Extinction rate of an epidemic with temporary immunity

Each site of an infinite chain is empty (0) or holds a particle (infected, I, or recovered and immune, R). Strings of adjacent sites change as follows:
I → R at rate 1
R → 0 at rate 1.5
I0 → II and 0I → II at rate 0.5 each
Bound the gap α above the empty state: the supremum of the rates at which the mean particle number decays exponentially from every finite start.

Bounds are rounded outwards (lower ones down, upper ones up). The percentage width comes from the printed bounds.

Let [w] count the occurrences of a pattern w, with * for any site, and let a prime denote the expected rate of change. Empty sites can be eliminated, as in [I0] = [I] − [II] − [IR]. Then
[I]′ = −[II] − 0.5[IR] − 0.5[RI]
[R]′ = [I] − 1.5[R]
[II]′ = [I] − 3[II] − 0.5[IR] − 0.5[RI] + [I*I] − [III] − [IRI]
[IR]′ = [II] − 2.5[IR] + 0.5[I*R] − 0.5[IIR] − 0.5[IRR]
[RI]′ = [II] − 2.5[RI] + 0.5[R*I] − 0.5[RII] − 0.5[RRI]

Lower bounds. These equations need not close. It is enough to find a combination F, at least a multiple of the particle number, with F′ ≤ −γF in every finite configuration; then α ≥ γ.
- F = 100[I] + [R] has F′ = [I] − 1.5[R] − 100[II] − 50[IR] − 50[RI]. On the configurations I, R, II, IR, RI, RR, −F′/F is −0.01, 1.50, 0.49, 0.50, 0.50, 1.50. In general −F′ + 0.01F = 1.51[R] + 100[II] + 50[IR] + 50[RI] ≥ 0, which does not show decay.
- F = 50[I] + [R] − 25[II] − 6[IR] − 7[RI] = 25[I] + [R] + 7[0I] + 18[I0] + 12[IR] has F′ = −24[I] − 1.5[R] + 12[II] + 2.5[IR] + 5[RI] − 25[I*I] − 3[I*R] + 25[III] + 3[IIR] + 25[IRI] + 3[IRR] − 3.5[R*I] + 3.5[RII] + 3.5[RRI]. On the configurations I, R, II, IR, RI, RR, −F′/F is 0.48, 1.50, 0.48, 0.51, 0.47, 1.50. In general −F′ − 0.46F = 0.26[R] + [0I] + 0.5[II] + 0.26[IR] + 0.78[R0] + 0.78[RR] + 25[I0I] + 3[I0R] + 3.5[R0I] ≥ 0, so α ≥ 0.46.

Upper bounds. Ending the process once its particles span more than 2 sites only speeds the decay. The shapes I, R, II, IR, RI, RR then have the generator G = [[−2,1,1,0,0,0], [0,−1.5,0,0,0,0], [0,0,−3,1,1,0], [1.5,0,0,−3,0,1], [1.5,0,0,0,−3,1], [0,3,0,0,0,−3]]. The vector f = (36, 0, 31, 29, 29, 0) has −Gf = (41, 0, 35, 33, 33, 0) ≤ 1.14f, so α ≤ 1.14. Widths 1, 2, 3, 5, 7 with f optimized give 1.50, 1.14, 0.789, 0.581, 0.534 (the last in 2 s).

An F with F′ ≥ −γF likewise gives α ≤ γ. Linear programs over the patterns up to each length, verified in integers, give:
length | α ≥ | α ≤ | seconds
1 | fails (≈ −0.0010) | 1.00 | 0.2
2 | 0.499 | 0.707 | 0.2
3 | 0.513 | 0.601 | 0.2
4 | 0.515 | 0.557 | 0.6
5 | 0.516 | 0.537 | 5

So 0.516 ≤ α ≤ 0.534, a width of 3.4% of the upper bound. Of the lengths tried, 2 is the first to prove exponential extinction.